Raising a lower bound with cutting planes, one fixed square at a time: two Ge–H σ bonds of germylene with its Ge–H2 and Ge–H3 bonds stretched to 2.60 Å

Germylene (GeH₂, SMILES [GeH2]), with its Ge–H2 and Ge–H3 bonds stretched from 1.61 to 2.60 Å. We keep 4 electrons in 4 delocalized RHF/def2-SVP orbitals, named by their main parts, and freeze the other 30. Filled in the mean field: 1 = σ(Ge–H2) + σ(Ge–H3), 2 = σ(Ge–H2) − σ(Ge–H3). Empty: 3 = σ*(Ge–H2) − σ*(Ge–H3), 4 = σ*(Ge–H2) + σ*(Ge–H3).

Let a_p and b_p remove an up and a down electron from orbital p, and E_pq = a_p†a_q + b_p†b_q. Then H = Σ h_pq E_pq + ½ Σ (pq|rs) (E_pq E_rs − δ_qr E_ps) is defined by these rounded integrals, with h_pq = h_qp and (pq|rs) = (qp|rs) = (rs|pq). Any others are set to zero. That can drop small repulsion integrals. With that and the rounding, this H is only a model of the active space. Energies are in millihartree.
h11 = −1128, h22 = −1093, h33 = −935, h44 = −961, h14 = 8, h23 = 34
(11|11) = 302, (11|22) = 290, (11|33) = 274, (11|44) = 296, (22|22) = 293, (22|33) = 282, (22|44) = 284, (33|33) = 306, (33|44) = 291, (44|44) = 318
(12|12) = 104, (13|13) = 48, (14|14) = 77, (23|23) = 78, (24|24) = 57, (34|34) = 62
(11|14) = −16, (11|23) = −32, (22|14) = −27, (22|23) = −27, (33|23) = 11, (44|14) = 10, (44|23) = −9
(12|13) = −57, (12|24) = −63, (12|34) = 75, (13|24) = 52, (13|34) = −43, (14|23) = 67, (24|34) = −47

E₀ is the lowest energy of this finite-basis H for 4 electrons with total spin 0. ⟨H⟩ is linear in the moments γ_pq = ⟨E_pq⟩ and Γ(pq|rs) = ⟨E_pq E_rs⟩ − δ_qr γ_ps, the spin-free one- and two-electron reduced density matrices (RDMs). As H is real, we can take the state to be real, with γ_pq = γ_qp and Γ(pq|rs) = Γ(rs|pq) = Γ(qp|sr). Minimizing ⟨H⟩ over all values of the moments that meet a chosen set of necessary conditions is a semidefinite program, and gives a lower bound (the variational 2-RDM method, or bootstrap).

Our operators are the excitations E_pq, the triplet excitations M_pq = √6 b_p†a_q, the singlet pairs S_pq = b_q a_p + b_p a_q, the triplet pairs T_pq = √6 a_q a_p, the hole pairs S† and T†, and c_p = √2 a_p and c†. The square roots only clear fractions. Averaging a state over all directions of its spin leaves γ and Γ unchanged, so we always do so, for trial states too. Then γ and Γ determine the averages of our operators' products, through ⟨a_p†a_q⟩ = γ_pq/2, ⟨a_p†b_r†b_s a_q⟩ = [2Γ(pq|rs) + Γ(ps|rq)]/6 and ⟨a_p†a_r†a_s a_q⟩ = [Γ(pq|rs) − Γ(ps|rq)]/6, and the same with a and b exchanged.

The N-representability conditions that we impose are:
- Sum rules, two for the number of electrons and one for the total spin: Σ γ_pp = 4, Σ_r Γ(pq|rr) = 3γ_pq and Σ_r Γ(pr|rq) = 0.
- The square O†O has ⟨O†O⟩ ≥ 0 for every real combination O of the operators in a chosen basis, so that their moment matrix ⟨A†B⟩ is positive semidefinite. It has a block for each type of operator, and the constant 1 counts as type E. Complete blocks give the P (S, T), Q (S†, T†) and G (E, M) conditions.

For a cubic operator O, the three-body terms cancel in the anticommutator {O†, O} = O†O + OO†, which we take as its square. So ⟨{O†, O}⟩ ≥ 0 is one more condition on the same moments (Erdahl). Cubic operators in the basis get blocks of their own, with entries ⟨{A†, B}⟩. The blocks Ec and Ma hold the products E_pq c_r (spin 1/2) and M_pq a_r (spin 3/2), and if complete they give the T2 condition. Sc and Ta hold S_pq c_r (spin 1/2) and T_pq a_r (spin 3/2), and give T1. Not all are independent, as S_pq c_r + S_qr c_p + S_rp c_q = 0.

This H is small enough to diagonalize, so we do that first. To make a trial state, we take the main kets of the exact lowest state, and optimize and round their amplitudes. This trial state, which we don't normalize, gives an upper bound. In its kets, pq creates the singlet pair a_p†b_q† + a_q†b_p†, and pp creates a_p†b_p†.
ψ = 500|11 22⟩ − 107|11 33⟩ − 94|22 44⟩ + 81|12 34⟩ − 66|11 44⟩ − 50|22 33⟩ + 48|33 44⟩ + 21|11 23⟩ + 16|14 22⟩ + 6|14 23⟩ − 5|23 44⟩
Its energy is U ≈ −2975.006, and its correlation energy, counted from its first ket, is 80. The orbitals hold 1.83, 1.80, 0.19 and 0.18 electrons. By the gap we mean U minus the lower bound, and by a gain or loss a rise or fall of the lower bound. We also use E₀ to judge our progress and decide when to stop.

We start with every linear and quadratic operator in the basis. The bound is then −2976.568.

Instead of enlarging the basis, we now add cutting planes: single conditions ⟨{O†, O}⟩ ≥ 0, in which O has up to 4 terms with fixed coefficients. The most violated cut on a few operators is the lowest eigenvector of their moment matrix at the minimizer. We also try 1 − θ times that matrix plus θ times the trial state's, which favours an O that nearly annihilates ψ. The eigenvectors are scaled and rounded to integers.

If the square averages to −v at the minimizer and to s in ψ, then moving the minimizer a fraction v/(v + s) of the way to ψ satisfies the cut. So its gain has the ceiling gap × v/(v + s). At each step we search the cubic operators for small sets that give a violated cut, and shortlist up to ten by cheap estimates that use ψ. We make their cuts for θ = 0, 0.5, 0.8 and 0.95, and discard any that the minimizer satisfies. We try the rest by solving again, and keep the best. Those that we show or work through are picked afterwards: the winner, and a random sample that favours cuts from the same set. Choices are made before rounding, and ties or very near ties are broken arbitrarily. Gains, losses and computed bounds follow from the rounded gaps, so a very small gain or loss shows as zero. Moments, matrix entries, weights and other diagnostics are each rounded from unrounded values, so they can disagree in the last digits, or show as zero when small. Numbers are computed in floating point unless they are called proved. Proved bounds are rounded outwards, and the windows between them come from the printed numbers, as do percentages. By the minimizer we mean the optimal moments, taken near their analytic centre if they aren't unique.

The dual solution is a certificate: it writes ⟨H⟩ as the bound plus nonnegative terms, such as weighted squares. A term's slack is its value in ψ, so the slacks add up to the gap and show where the bound, or ψ, falls short. In a tight certificate, an operator's square can therefore have a large weight only if the operator nearly annihilates ψ. A certificate's split into squares isn't unique, so squares that we quote in different places can come from different splits.

Step 1. The gap is 1.562. We try 12 cuts, and show 6.
Terms with most slack, taking at most one from each block: the square of S33 − 0.85 S44 + 0.22 S23 − 0.17 S14 + … with weight 5.1 has 0.32; the square of E14 + 0.93 E23 + 0.35 E32 + 0.33 E41 + … with weight 64 has 0.29; the square of M34 + 0.91 M43 − 0.1 M12 − 0.1 M21 + … with weight 3.1 has 0.21.
The minimizer has Γ(33|44) = 0.136 (0.111 in ψ) and Γ(34|34) = 0.087 (0.077 in ψ; coefficient 62 in ⟨H⟩, counting every term with this moment). For A = M42a3 and B = M32a4,
⟨{A†, A}⟩ = 3γ44 + Γ(22|33) − 2Γ(22|44) − Γ(23|32) − Γ(24|42) − 2Γ(33|44) − Γ(34|43) = 0.06
⟨{A†, B}⟩ = −3Γ(34|34) = −0.260, ⟨{B†, B}⟩ = 3γ33 − 2Γ(22|33) + Γ(22|44) − Γ(23|32) − Γ(24|42) − 2Γ(33|44) − Γ(34|43) = 0.47
In ψ, these entries are 0.1347; −0.2311, 0.404.
θ | O | ⟨{O†, O}⟩ | in ψ | ceiling | gain
0 | 2A + B | −0.33 | 0.018 | 1.48 | 0.509
0.8 | 5A + 3B | −2.1 | 0.07 | 1.51 | 0.549
0 | 4 E43c3 + 2 E12c3 − 2 E44c4 + E33c4 | −1.1 | 0.09 | 1.44 | 0.554
0.8 | 7 E34c4 − 4 E33c3 + 3 E21c4 + 2 E44c3 | −2.9 | 0.18 | 1.47 | 0.592
0 | 2 S44c1 − S33c1 | −0.44 | 0.024 | 1.48 | 0.509
0.95 | 7 S33c2 − 4 S44c2 | −5.9 | 0.24 | 1.50 | 0.535
We keep the square of 7 E34c4 − 4 E33c3 + 3 E21c4 + 2 E44c3.

Step 2. The gap is 0.970. We try 19 cuts, and show 7.
Terms with most slack: the square of E14 + 0.85 E23 + 0.32 E32 + 0.31 E41 + … with weight 71 has 0.26; the square of S11† − 0.6 S22† − 0.47 S14† − 0.34 S23† + … with weight 4.1 has 0.17.
The minimizer has Γ(11|33) = 0.27 (0.24 in ψ) and Γ(13|43) = 0.001 (−0.005 in ψ; coefficient −86 in ⟨H⟩). For A = M31a4, B = M32a3 and C = M43a4,
⟨{A†, A}⟩ = 3γ33 − 2Γ(11|33) + Γ(11|44) − Γ(13|31) − Γ(14|41) − 2Γ(33|44) − Γ(34|43) = 0.101
⟨{A†, B}⟩ = Γ(12|43) − Γ(13|42) = −0.179, ⟨{B†, B}⟩ = 3γ33 − Γ(22|33) − 2Γ(23|32) − 3Γ(33|33) = 0.259
⟨{A†, C}⟩ = −3Γ(13|43) = −0.0026, ⟨{B†, C}⟩ = Γ(23|44) + 2Γ(24|43) = −0.017, ⟨{C†, C}⟩ = 3γ44 − Γ(33|44) − 2Γ(34|43) − 3Γ(44|44) = 0.002
In ψ, these entries are 0.1347; −0.18464, 0.2579; 0.01572, −0.02547, 0.00645.
θ | O | ⟨{O†, O}⟩ | in ψ | ceiling | gain
0 | 3A + 2B + 2C | −0.36 | 0.039 | 0.88 | 0.087
0.8 | 4A + 3B + 3C | −0.70 | 0.022 | 0.94 | 0.110
0.95 | 9A + 7B + 6C | −3.3 | 0.07 | 0.95 | 0.115
0.95 | 17 M12a3 + 12 M21a3 − 8 M33a4 − M31a2 | −12 | 0.1 | 0.96 | 0.246
0.8 | 5 M31a4 + 4 M43a4 + 3 M41a3 | −1.0 | 0.05 | 0.92 | 0.122
0.5 | 14 S11c4 − 7 S22c4 − 6 S13c2 − S33c4 | −11 | 1.1 | 0.88 | 0.141
0.5 | 13 S11c4 − 9 S22c4 − S33c4 | −7.9 | 1.6 | 0.81 | 0.130
We keep the square of 17 M12a3 + 12 M21a3 − 8 M33a4 − M31a2.

Step 3. The gap is 0.724. We try 23 cuts, and show 8.
Slack in each block or other part of the certificate, leaving out any that rounds to zero: E 0.48, M 0.05, S 0.12, S† 0.04, cuts 0.03.
The minimizer has Γ(11|22) = 3.332 (3.364 in ψ) and Γ(12|34) = −0.223 (−0.208 in ψ; coefficient 150 in ⟨H⟩). For A = S12c3, B = S22c4 and C = S33c4,
⟨{A†, A}⟩ = 4 − 2γ11 − 2γ22 − 2γ33 + 2Γ(11|22) + Γ(11|33) + 2Γ(12|21) + Γ(22|33) = 0.318
⟨{A†, B}⟩ = 2Γ(12|34) = −0.4452, ⟨{B†, B}⟩ = 8 − 8γ22 − 4γ44 + 4Γ(22|22) + 4Γ(22|44) = 0.6085
⟨{A†, C}⟩ = −2Γ(13|24) − 2Γ(14|23) = 1.08, ⟨{B†, C}⟩ = 4Γ(23|23) = −1.616, ⟨{C†, C}⟩ = 8 − 8γ33 − 4γ44 + 4Γ(33|33) + 4Γ(33|44) = 6.52
In ψ, these entries are 0.3219; −0.4152, 0.5382; 1.121, −1.52, 6.62.
θ | O | ⟨{O†, O}⟩ | in ψ | ceiling | gain
0 | 19A + 16B + C | −4.3 | 2.1 | 0.49 | 0.021
0.5 | 25A + 21B + C | −7.7 | 1.4 | 0.61 | 0.027
0.8 | 32A + 27B + C | −12 | 0.8 | 0.68 | 0.025
0.95 | 38A + 32B + C | −15 | 0.7 | 0.69 | 0.022
0.95 | 13 M11a2 − 10 M21a4 − 4 M12a4 + M41a2 | −3.6 | 0.04 | 0.72 | 0.032
0.5 | 27 M11a2 + M41a2 | −3.1 | 1.0 | 0.55 | 0.025
0.8 | 15 S14c3 − 12 S13c4 + 2 S22c3 + S44c3 | −4.1 | 0.10 | 0.71 | 0.056
0.95 | 22 S14c3 − 18 S13c4 + S44c3 | −5.5 | 0.07 | 0.71 | 0.031
We keep the square of 15 S14c3 − 12 S13c4 + 2 S22c3 + S44c3.

Step 4. The gap is 0.668. We try 23 cuts, and show 9.
The minimizer has Γ(12|34) = −0.222 (−0.208 in ψ; coefficient 150 in ⟨H⟩) and Γ(22|33) = 0.127 (0.116 in ψ). For A = M21a3, B = M22a4, C = M11a4 and D = M31a2,
⟨{A†, A}⟩ = 3γ22 − 2Γ(11|22) + Γ(11|33) − Γ(12|21) − Γ(13|31) − 2Γ(22|33) − Γ(23|32) = 0.43945
⟨{A†, B}⟩ = Γ(12|34) − Γ(14|32) = −0.3321, ⟨{B†, B}⟩ = 3γ22 − 3Γ(22|22) − Γ(22|44) − 2Γ(24|42) = 0.2421
⟨{A†, C}⟩ = −2Γ(12|34) − Γ(14|32) = 0.3339, ⟨{B†, C}⟩ = −Γ(11|22) − 2Γ(12|21) = −0.2403, ⟨{C†, C}⟩ = 3γ11 − 3Γ(11|11) − Γ(11|44) − 2Γ(14|41) = 0.2496
⟨{A†, D}⟩ = −3Γ(23|23) = 1.1917, ⟨{B†, D}⟩ = Γ(13|24) + 2Γ(14|23) = −0.802, ⟨{C†, D}⟩ = −2Γ(13|24) − Γ(14|23) = 0.83, ⟨{D†, D}⟩ = 3γ33 + Γ(11|22) − 2Γ(11|33) − Γ(12|21) − Γ(13|31) − 2Γ(22|33) − Γ(23|32) = 4.89
In ψ, these entries are 0.40364; −0.30284, 0.2302; 0.3199, −0.2388, 0.2579; 1.14, −0.809, 0.872, 4.96.
θ | O | ⟨{O†, O}⟩ | in ψ | ceiling | gain
0 | 17A + 12B − 8C − D | −5.4 | 1.2 | 0.55 | 0.023
0.5 | 21A + 15B − 10C − D | −8.6 | 0.87 | 0.61 | 0.025
0.8 | 24A + 17B − 11C − D | −11 | 0.4 | 0.64 | 0.024
0.95 | 31A + 22B − 15C − D | −18 | 0.4 | 0.65 | 0.024
0.8 | 4 S12c3 + 3 S22c4 | −0.20 | 0.029 | 0.58 | 0.021
0.8 | 32 S34c2 + 27 S33c1 + S22c1 | −19 | 0.8 | 0.64 | 0.024
0 | 4 S34c2 + 3 S33c1 | −0.21 | 0.029 | 0.59 | 0.019
0.5 | 5 S33c1 + 5 S34c2 − 2 S44c1 | −0.62 | 0.039 | 0.63 | 0.024
0.95 | 4 S34c1 + 3 S44c2 | −0.17 | 0.057 | 0.50 | 0.017
We keep the square of 21 M21a3 + 15 M22a4 − 10 M11a4 − M31a2.

Step 5. The gap is 0.643. We try 20 cuts, and show 8.
The minimizer has Γ(34|34) = 0.091 (0.077 in ψ; coefficient 62 in ⟨H⟩) and Γ(11|33) = 0.249 (0.236 in ψ). For A = M31a4, B = M41a3 and C = M41a2,
⟨{A†, A}⟩ = 3γ33 − 2Γ(11|33) + Γ(11|44) − Γ(13|31) − Γ(14|41) − 2Γ(33|44) − Γ(34|43) = 0.1646
⟨{A†, B}⟩ = −3Γ(34|34) = −0.2721, ⟨{B†, B}⟩ = 3γ44 + Γ(11|33) − 2Γ(11|44) − Γ(13|31) − Γ(14|41) − 2Γ(33|44) − Γ(34|43) = 0.442
⟨{A†, C}⟩ = −3Γ(24|34) = 0.033, ⟨{B†, C}⟩ = Γ(11|23) − Γ(12|31) − 2Γ(23|44) − Γ(24|43) = 0.177, ⟨{C†, C}⟩ = 3γ44 + Γ(11|22) − 2Γ(11|44) − Γ(12|21) − Γ(14|41) − 2Γ(22|44) − Γ(24|42) = 4.90
In ψ, these entries are 0.1347; −0.2311, 0.408; 0.032, 0.16, 4.97.
θ | O | ⟨{O†, O}⟩ | in ψ | ceiling | gain
0 | 27A + 17B − C | −5.0 | 1.8 | 0.47 | 0.024
0.5 | 30A + 18B − C | −6.0 | 1.1 | 0.54 | 0.029
0.8 | 34A + 20B − C | −7.4 | 1.0 | 0.57 | 0.028
0.95 | 36A + 21B − C | −8.1 | 1.0 | 0.57 | 0.027
0.5 | 11 M42a3 + 7 M12a3 − 6 M22a4 + 6 M32a4 | −1.8 | 0.08 | 0.62 | 0.031
0.5 | 31 M31a4 + 20 M41a3 + 18 M43a4 − M41a2 | −15 | 1.1 | 0.60 | 0.034
0.8 | 9 S44c1 − 6 S11c4 − 5 S12c3 − 5 S33c1 | −1.5 | 0.03 | 0.63 | 0.039
0.5 | 6 S33c2 − 4 S14c2 − 4 S44c2 + 3 S22c3 | −0.89 | 0.047 | 0.61 | 0.031
We keep the square of 9 S44c1 − 6 S11c4 − 5 S12c3 − 5 S33c1.

Step 6. The gap is 0.604. We try 14 cuts, and show 7.
The minimizer has Γ(11|22) = 3.337 (3.364 in ψ) and Γ(13|31) = −0.122 (−0.108 in ψ; coefficient 48 in ⟨H⟩). For A = S23c1, B = S13c2 and C = S22c1,
⟨{A†, A}⟩ = 4 − 2γ11 − 2γ22 − 2γ33 + Γ(11|22) + Γ(11|33) + 2Γ(22|33) + 2Γ(23|32) = 0.0852
⟨{A†, B}⟩ = −2 + γ11 + γ22 + γ33 − Γ(11|33) + Γ(12|21) − Γ(13|31) − Γ(22|33) − Γ(23|32) = 0.0782, ⟨{B†, B}⟩ = 4 − 2γ11 − 2γ22 − 2γ33 + Γ(11|22) + 2Γ(11|33) + 2Γ(13|31) + Γ(22|33) = 0.089
⟨{A†, C}⟩ = −4γ23 + 2Γ(11|23) + 4Γ(22|23) = 0.271, ⟨{B†, C}⟩ = 2γ23 − 2Γ(11|23) − 2Γ(12|31) − 2Γ(22|23) = −0.153, ⟨{C†, C}⟩ = 8 − 4γ11 − 8γ22 + 4Γ(11|22) + 4Γ(22|22) = 6.52
In ψ, these entries are 0.0746; 0.07254, 0.1022; 0.267, −0.159, 6.62.
θ | O | ⟨{O†, O}⟩ | in ψ | ceiling | gain
0 | 14A − 13B − C | −1.8 | 0.50 | 0.47 | 0.018
0.5 | 15A − 13B − C | −1.9 | 0.24 | 0.54 | 0.017
0.8 | 16A − 13B − C | −1.8 | 0.13 | 0.56 | 0.014
0.5 | 16 M33a4 − 8 M11a4 + 7 M21a3 − M23a4 | −1.9 | 0.17 | 0.55 | 0.006
0 | 21 M21a2 + M31a2 | −1.0 | 0.68 | 0.36 | 0.015
0.5 | 21 M33a4 − M23a4 | −1.4 | 0.68 | 0.41 | 0.016
0.8 | 28 S13c2 − 12 S22c4 + S22c1 | −2.9 | 0.28 | 0.55 | 0.004
We keep the square of 14 S23c1 − 13 S13c2 − S22c1.

Step 7. The gap is 0.586. We try 16 cuts, and show 5.
Terms with most slack: the square of E14 + 0.98 E23 + 0.35 E32 + 0.33 E41 + … with weight 66 has 0.23; the square of S33 − 0.38 S44 + 0.36 S23 + 0.24 S14 + … with weight 5.1 has 0.12.
The minimizer has Γ(12|21) = −1.544 (−1.563 in ψ; coefficient 104 in ⟨H⟩). For A = M21a2 and B = M31a2,
⟨{A†, A}⟩ = 3γ22 − Γ(11|22) − 2Γ(12|21) − 3Γ(22|22) = 0.0065
⟨{A†, B}⟩ = 3γ23 − 2Γ(11|23) − Γ(12|31) − 3Γ(22|23) = −0.210, ⟨{B†, B}⟩ = 3γ33 + Γ(11|22) − 2Γ(11|33) − Γ(12|21) − Γ(13|31) − 2Γ(22|33) − Γ(23|32) = 4.88
In ψ, these entries are 0.01057; −0.213, 4.963.
θ | O | ⟨{O†, O}⟩ | in ψ | ceiling | gain
0 | 21A + B | −1.1 | 0.68 | 0.36 | 0.014
0.8 | 22A + B | −1.2 | 0.71 | 0.37 | 0.015
0.8 | 40 M31a4 − 36 M42a4 + M13a4 − M41a2 | −8.0 | 1.0 | 0.52 | 0.009
0 | 16 M21a2 + 7 M42a3 − 6 M31a3 + M31a2 | −1.4 | 0.34 | 0.47 | 0.008
0 | 14 S14c3 − 8 S33c2 + 3 S22c3 + S44c3 | −1.1 | 0.65 | 0.37 | 0.008
We keep the square of 22 M21a2 + M31a2. To see why M21a2 and M31a2 go together, note that M21a2|11 23⟩ = −M31a2|11 22⟩. These kets have amplitudes 21 and 500 in ψ, so they cancel in M21a2 + 0.042 M31a2. Its square averages to 0.0014 in ψ, against 0.011 for M21a2 alone.

Step 8. The gap is 0.571. We try 23 cuts, and show 7.
The minimizer has Γ(12|34) = −0.220 (−0.208 in ψ; coefficient 150 in ⟨H⟩) and Γ(11|44) = 0.151 (0.139 in ψ). For A = M22a3, B = M12a4 and C = M13a4,
⟨{A†, A}⟩ = 3γ22 − 3Γ(22|22) − Γ(22|33) − 2Γ(23|32) = 0.2517
⟨{A†, B}⟩ = −2Γ(12|34) − Γ(14|32) = 0.33341, ⟨{B†, B}⟩ = 3γ11 − 2Γ(11|22) − 2Γ(11|44) − Γ(12|21) − Γ(14|41) + Γ(22|44) − Γ(24|42) = 0.44315
⟨{A†, C}⟩ = 2Γ(12|24) + Γ(14|22) = 0.031, ⟨{B†, C}⟩ = −2Γ(11|23) − Γ(12|31) + Γ(23|44) − Γ(24|43) = −0.163, ⟨{C†, C}⟩ = 3γ11 − 2Γ(11|33) − 2Γ(11|44) − Γ(13|31) − Γ(14|41) + Γ(33|44) − Γ(34|43) = 4.89
In ψ, these entries are 0.25786; 0.31993, 0.4078; 0.041, −0.158, 4.97.
θ | O | ⟨{O†, O}⟩ | in ψ | ceiling | gain
0 | 28A − 21B − C | −3.0 | 1.8 | 0.36 | 0.006
0.5 | 27A − 21B − C | −2.8 | 1.1 | 0.41 | 0.007
0.8 | 28A − 22B − C | −3.0 | 1.1 | 0.42 | 0.007
0.8 | 16 M43a4 + 13 M22a3 − 11 M12a4 − M13a4 | −2.2 | 0.29 | 0.50 | 0.006
0.5 | 24 S24c1 − 15 S11c3 − 7 S12c4 + S11c2 | −3.7 | 0.92 | 0.46 | 0.007
0.95 | 28 S24c1 − 12 S11c3 + S11c2 | −2.7 | 0.41 | 0.50 | 0.006
0 | 19 S24c3 − 8 S33c1 − 3 S23c1 − S33c4 | −2.2 | 0.57 | 0.45 | 0.010
We keep the square of 19 S24c3 − 8 S33c1 − 3 S23c1 − S33c4.

Step 9. The gap is 0.561. We try 12 cuts, and show 7.
The minimizer has Γ(12|43) = −0.135 (−0.119 in ψ; coefficient 150 in ⟨H⟩) and Γ(33|44) = 0.091 (0.111 in ψ). For A = S14c3, B = S33c2, C = S22c3 and D = S44c3,
⟨{A†, A}⟩ = 4 − 2γ11 − 2γ33 − 2γ44 + Γ(11|33) + 2Γ(11|44) + 2Γ(14|41) + Γ(33|44) = 0.0849
⟨{A†, B}⟩ = −2Γ(12|43) − 2Γ(13|42) = 0.1311, ⟨{B†, B}⟩ = 8 − 4γ22 − 8γ33 + 4Γ(22|33) + 4Γ(33|33) = 0.2203
⟨{A†, C}⟩ = 4Γ(12|42) = 0.0212, ⟨{B†, C}⟩ = 4γ23 − 4Γ(22|23) − 4Γ(23|33) = 0.001, ⟨{C†, C}⟩ = 8 − 8γ22 − 4γ33 + 4Γ(22|22) + 4Γ(22|33) = 0.220
⟨{A†, D}⟩ = −4γ14 + 2Γ(14|33) + 4Γ(14|44) = −0.213, ⟨{B†, D}⟩ = −4Γ(24|34) = 0.035, ⟨{C†, D}⟩ = 4Γ(24|24) = −0.98, ⟨{D†, D}⟩ = 8 − 4γ33 − 8γ44 + 4Γ(33|44) + 4Γ(44|44) = 6.52
In ψ, these entries are 0.0691; 0.10486, 0.1796; 0.0277, 0, 0.180; −0.186, 0.043, −0.928, 6.62.
θ | O | ⟨{O†, O}⟩ | in ψ | ceiling | gain
0 | 15A − 9B + 3C + D | −1.0 | 0.59 | 0.35 | 0.026
0.5 | 35A − 21B + 5C + 2D | −5.1 | 2.2 | 0.39 | 0.026
0.8 | 20A − 12B + 2C + D | −1.5 | 0.54 | 0.41 | 0.020
0.95 | 25A − 15B + C + D | −1.6 | 0.69 | 0.39 | 0.009
0.5 | 25 M12a3 − 23 M22a4 − M23a4 − M31a2 | −3.3 | 0.11 | 0.54 | 0.024
0.8 | 40 M31a4 − 36 M42a4 + M13a4 − M41a2 | −5.7 | 1.0 | 0.48 | 0.011
0.95 | 40 S23c1 − 21 S11c4 − 2 S22c1 + S33c4 | −5.5 | 1.6 | 0.43 | 0.020
We keep the square of 15 S14c3 − 9 S33c2 + 3 S22c3 + S44c3.

Step 10. The gap is 0.535. We try 15 cuts, and show 6.
The minimizer has Γ(12|12) = 0.088 (0.076 in ψ; coefficient 104 in ⟨H⟩) and Γ(12|21) = −1.546 (−1.563 in ψ; coefficient 104 in ⟨H⟩). For A = M12a3, B = M21a3, C = M31a2 and D = M23a4,
⟨{A†, A}⟩ = 3γ11 − 2Γ(11|22) − 2Γ(11|33) − Γ(12|21) − Γ(13|31) + Γ(22|33) − Γ(23|32) = 0.1764
⟨{A†, B}⟩ = −3Γ(12|12) = −0.26274, ⟨{B†, B}⟩ = 3γ22 − 2Γ(11|22) + Γ(11|33) − Γ(12|21) − Γ(13|31) − 2Γ(22|33) − Γ(23|32) = 0.4162
⟨{A†, C}⟩ = 3Γ(13|13) = −0.576, ⟨{B†, C}⟩ = −3Γ(23|23) = 1.138, ⟨{C†, C}⟩ = 3γ33 + Γ(11|22) − 2Γ(11|33) − Γ(12|21) − Γ(13|31) − 2Γ(22|33) − Γ(23|32) = 4.89
⟨{A†, D}⟩ = 3Γ(12|42) = 0.020, ⟨{B†, D}⟩ = Γ(12|24) + Γ(13|34) + 2Γ(14|22) − Γ(14|33) = 0.155, ⟨{C†, D}⟩ = 0, ⟨{D†, D}⟩ = 3γ22 − 2Γ(22|33) − 2Γ(22|44) − Γ(23|32) − Γ(24|42) + Γ(33|44) − Γ(34|43) = 4.89
In ψ, these entries are 0.13473; −0.22704, 0.40364; −0.5535, 1.140, 4.963; 0.0208, 0.1277, 0, 4.96.
θ | O | ⟨{O†, O}⟩ | in ψ | ceiling | gain
0 | 32A + 28B − 3C − D | −5.5 | 3.5 | 0.33 | 0.008
0.5 | 40A + 32B − 3C − D | −7.1 | 1.4 | 0.45 | 0.015
0.8 | 40A + 30B − 2C − D | −4.6 | 1.2 | 0.42 | 0.006
0.95 | 40A + 29B − 2C − D | −3.3 | 0.36 | 0.48 | 0.007
0 | 25 M33a4 − M23a4 | −0.39 | 0.92 | 0.159 | 0.003
0.5 | 40 S11c4 − 32 S22c4 − 3 S33c4 + S22c1 | −9.4 | 1.9 | 0.45 | 0.015
We keep the square of 40 M12a3 + 32 M21a3 − 3 M31a2 − M23a4.

Step 11. The gap is 0.520. We try 18 cuts, and show 6.
Slack by part: E 0.21, M 0.01, S 0.11, S† 0.11, cuts 0.08.
The minimizer has Γ(12|34) = −0.222 (−0.208 in ψ; coefficient 150 in ⟨H⟩) and Γ(33|44) = 0.091 (0.111 in ψ). For A = S34c2, B = S13c2, C = S33c1 and D = S11c4,
⟨{A†, A}⟩ = 4 − 2γ22 − 2γ33 − 2γ44 + Γ(22|33) + Γ(22|44) + 2Γ(33|44) + 2Γ(34|43) = 0.3339
⟨{A†, B}⟩ = −2γ14 + 2Γ(13|34) + Γ(14|22) + 2Γ(14|33) = −0.0307, ⟨{B†, B}⟩ = 4 − 2γ11 − 2γ22 − 2γ33 + Γ(11|22) + 2Γ(11|33) + 2Γ(13|31) + Γ(22|33) = 0.1001
⟨{A†, C}⟩ = 2Γ(12|34) = −0.4436, ⟨{B†, C}⟩ = 2γ23 + 2Γ(12|31) − 2Γ(23|33) = 0.0466, ⟨{C†, C}⟩ = 8 − 4γ11 − 8γ33 + 4Γ(11|33) + 4Γ(33|33) = 0.5933
⟨{A†, D}⟩ = −2Γ(12|13) = −0.0153, ⟨{B†, D}⟩ = 2Γ(13|42) = 0.1381, ⟨{C†, D}⟩ = −4Γ(13|43) = 0.0085, ⟨{D†, D}⟩ = 8 − 8γ11 − 4γ44 + 4Γ(11|11) + 4Γ(11|44) = 0.2056
In ψ, these entries are 0.321865; −0.041384, 0.10221; −0.41518, 0.05383, 0.538193; −0.018079, 0.13221, 0.02096, 0.17963.
θ | O | ⟨{O†, O}⟩ | in ψ | ceiling | gain
0 | 5A − 4B + 4C + 3D | −0.28 | 0.023 | 0.48 | 0.012
0.8 | 17A − 15B + 14C + 11D | −3.6 | 0.17 | 0.50 | 0.010
0.95 | 18A − 15B + 15C + 11D | −3.7 | 0.17 | 0.50 | 0.009
0.8 | 15 M31a3 + 13 M32a4 − 13 M33a4 + 3 M12a3 | −1.8 | 0.08 | 0.50 | 0.006
0 | 4 M43a4 + 3 M31a4 + 2 M41a3 | −0.10 | 0.029 | 0.40 | 0.003
0.95 | 16 M33a4 + 14 M41a4 − 13 M32a4 | −1.1 | 0.55 | 0.35 | 0.002
We keep the square of 5 S34c2 − 4 S13c2 + 4 S33c1 + 3 S11c4.

Step 12, showing only what we keep:
step | gap | θ | O | ⟨{O†, O}⟩ | in ψ | ceiling | gain
12 | 0.508 | 0 | 40 M31a4 − 36 M42a4 + M13a4 − M41a2 | −2.1 | 1.0 | 0.34 | 0.004

With 12 cuts, the bound is −2975.510 and the gap is 0.504. We stop here, because our limited search finds no candidate that gains much, though a wider one might. These are the cuts' weights in the final certificate, and what each is now worth:
step | gain when added | weight now | loss if removed now
1 | 0.592 | 0 | 0.000
2 | 0.246 | 0 | 0.000
3 | 0.056 | 0.020 | 0.009
4 | 0.025 | 0.012 | 0.048
5 | 0.039 | 0.0069 | 0.002
6 | 0.018 | 0.052 | 0.065
7 | 0.015 | 0.001 | 0.000
8 | 0.010 | 0.016 | 0.017
9 | 0.026 | 0.016 | 0.003
10 | 0.015 | 0.0064 | 0.031
11 | 0.012 | 0.12 | 0.016
12 | 0.004 | 0.0038 | 0.004
Putting the cuts' terms into the basis instead (31 more operators), so that the solver can choose the coefficients, leaves a gap of 0.376.

For comparison, we can always take the most violated cut that we find, with θ = 0. To offset the factors √6, we divide the violations in blocks Ma and Ta by 1.5 before comparing them. That gives these cuts and gaps: 2 S33c2 − S44c2 → 1.082; 12 S22c4 + 8 S12c3 − 7 S11c4 + S33c4 → 0.894; 7 S14c3 − 6 S13c4 + 4 S22c3 + S44c3 → 0.819; 4 S44c1 − 2 S33c1 − S24c3 → 0.735; 26 S11c4 − 20 S22c4 − 2 S33c4 + S22c1 → 0.683; 14 S23c1 − 12 S13c2 − S22c1 → 0.652; 3 S33c2 − 2 S14c2 + 2 S24c1 − 2 S44c2 → 0.612; 9 M21a2 − 7 M12a3 − 6 M21a3 + M31a2 → 0.600; 6 S34c2 − 5 S13c2 + 5 S33c1 + 2 S22c4 → 0.577; 12 S14c2 − 11 S24c1 + 2 S34c1 − S11c2 → 0.565. After as many cuts, the search above had 0.520.

Completing every cubic block would leave a gap of 0.041.

The sum-of-squares certificate for the conditions that we chose, rounded to rational numbers and verified in exact arithmetic, proves E₀ ≥ −2975.511.

With the trial state, we have proved −2975.511 ≤ E₀ ≤ −2975.006, a window of 0.505, or 0.63% of ψ's correlation energy. Our earlier diagonalization gave E₀ ≈ −2975.011, so the lower bound is off by 0.500 and the upper by 0.005.